Certifying the spin gap of a 2×4 ladder in the Hubbard model

The eight sites have one orbital each, and the 10 bonds are 1–2–3–4, 5–6–7–8, 1–5, 2–6, 3–7 and 4–8. The Hamiltonian is H = −t Σ hᵢⱼ + U Σ nᵢ↑nᵢ↓, where hᵢⱼ = Σσ (c†ᵢσ cⱼσ + h.c.) hops along a bond. Here t = 1 and U = 2, so energies are in units of t.

For eight electrons in this finite lattice model, E(S) is the lowest energy with total spin S. Which spin lies lowest, and by how much?

Bounds are rounded outwards (lower ones down, upper ones up). Gaps and percentages come from the rounded numbers.

The one-electron levels are ±2.618, ±1.618, ±0.618 and ±0.382, so eight free electrons close a shell below a gap of 0.764. Site by site, the frontier orbitals are (0.43, −0.26, −0.26, 0.43, 0.43, −0.26, −0.26, 0.43) at −0.382 and (0.43, 0.26, −0.26, −0.43, −0.43, −0.26, 0.26, 0.43) at 0.382. Sites 1, 3, 6 and 8 form one sublattice, against four in the other, so Lieb's theorem gives S = 0, but not the size of the gap. The table has the first four of the five possible spins.

S | multiplets | free electrons | E(S) ≤ (numerical eigenvector)
0 | 1,764 | −10.47 | −7.117
1 | 2,352 | −9.71 | −6.628
2 | 720 | −8.47 | −5.820
3 | 63 | −5.24 | −3.672

The trial states suggest Δ = E(1) − E(0) ≈ 0.489, but a positive lower bound on Δ needs a lower bound on E(1) above −7.117. We minimize ⟨H⟩ over moments for which ⟨A†B⟩ is a positive semidefinite matrix, and verify the dual solution in interval arithmetic. The sector enters as ⟨A†Z⟩ = 0 for Z = Σnᵢ − 8 and the total Sᶻ − S and S⁺, which annihilate a multiplet's top state. Moments are averaged over particle–hole conjugation and the four permutations of the sites that preserve H. Rung 0 draws A and B from 1, cᵢσ, nᵢ, nᵢ↑nᵢ↓, cᵢ↑cᵢ↓ and the spins Sᵢ, and each later rung adds a family, all together with adjoints, spin-rotated images and i ↔ j.

rung | added | moments | seconds | E(0) ≥ | E(1) ≥ | Δ ≥ | Δ ≤
0 | – | 48 and 78 | 0.08 | −10.473 | −9.709 | −2.592 | 3.845
1 | nᵢ↓cᵢ↑ on the 8 sites | 60 and 102 | 0.09 | −7.567 | −7.147 | −0.030 | 0.939
2 | Sᶻᵢcⱼ↑ + S⁻ᵢcⱼ↓ on the 10 bonds | 112 and 217 | 0.2 | −7.325 | −6.872 | 0.245 | 0.697
3 | Sᶻᵢcₖ↑ + S⁻ᵢcₖ↓ on the 10 pairs i, k two bonds apart | 202 and 406 | 0.4 | −7.241 | −6.820 | 0.297 | 0.613
4 | c†ⱼ↓cᵢ↑cᵢ↓ on the 10 bonds | 311 and 637 | 0.7 | −7.235 | −6.809 | 0.308 | 0.607
5 | nᵢcⱼ↑ on the 10 bonds | 441 and 913 | 1.6 | −7.199 | −6.778 | 0.339 | 0.571
6 | c†ᵢσ cⱼσ′ and cᵢσ cⱼσ′ on the 10 bonds | 508 and 1032 | 1.8 | −7.198 | −6.775 | 0.342 | 0.570

Rung 2 is the first to prove Δ > 0, and the last bracket is 47% as wide as the expected gap. For the other spins, rung 1 without the condition on S⁺ gives E(S) ≥ −6.054 for all S ≥ 2. So the ground state is a singlet, and these bounds put every other spin at least 0.342 higher. Here the sectors are small enough for verified Cholesky factorizations of H − E. With the numerical eigenvectors they give −7.1175 ≤ E(0) ≤ −7.1174 and −6.6289 ≤ E(1) ≤ −6.6288, so 0.4885 ≤ Δ ≤ 0.4887. The differences of each rung's two lower bounds, 0.420, 0.453, 0.421, 0.426, 0.421 and 0.423 from rung 1 on, are only estimates. At rung 6, a rotation-invariant mixture with only ⟨S²⟩ ≥ 2 has 508 moments and gives E(1) ≥ −7.168, a loss of 0.393. Keeping Sᶻ = 1 but dropping the condition on S⁺ gives −6.775, with no loss at these digits.

Some uncertified moments at rung 6, beside the symmetry-averaged trial states', are:

moment | S = 0, optimum | S = 0, trial | S = 1, optimum | S = 1, trial
⟨Sᶻ₁⟩ | 0.000 | 0.000 | 0.161 | 0.176
⟨Sᶻ₂⟩ | 0.000 | 0.000 | 0.089 | 0.074
⟨h₁₂⟩ | 0.901 | 0.866 | 1.037 | 1.110
⟨h₁₅⟩ | 1.248 | 1.321 | 0.905 | 0.811
⟨h₂₃⟩ | 1.280 | 1.329 | 0.993 | 1.026
⟨h₂₆⟩ | 0.550 | 0.530 | 0.572 | 0.486
electrons per orbital at −0.618 | 1.862 | 1.877 | 1.667 | 1.742
electrons per orbital at −0.382 | 1.748 | 1.819 | 1.243 | 1.144
electrons per orbital at 0.382 | 0.252 | 0.181 | 0.757 | 0.856
electrons per orbital at 0.618 | 0.138 | 0.123 | 0.333 | 0.258

For other values of U the first rungs give these lower bounds on Δ.

U | E(0) ≤ | E(1) ≤ | difference | rung 1 | rung 2 | rung 3 | rung 4 | rung 5 | rung 6
−8 | −35.025 | −29.750 | 5.275 | 3.715 | 3.925 | 4.119 | 4.228 | 4.672 | 4.685
−2 | −15.117 | −13.912 | 1.205 | 0.607 | 0.667 | 0.801 | 0.866 | 1.025 | 1.036
1 | −8.632 | −8.010 | 0.622 | 0.385 | 0.503 | 0.531 | 0.541 | 0.561 | 0.562
4 | −5.012 | −4.688 | 0.324 | −0.499 | −0.042 | 0.064 | 0.071 | 0.099 | 0.101
8 | −3.025 | −2.774 | 0.251 | −0.562 | −0.093 | 0.047 | 0.051 | 0.064 | 0.066
16 | −1.640 | −1.471 | 0.169 | −0.335 | −0.045 | 0.063 | 0.064 | 0.069 | 0.071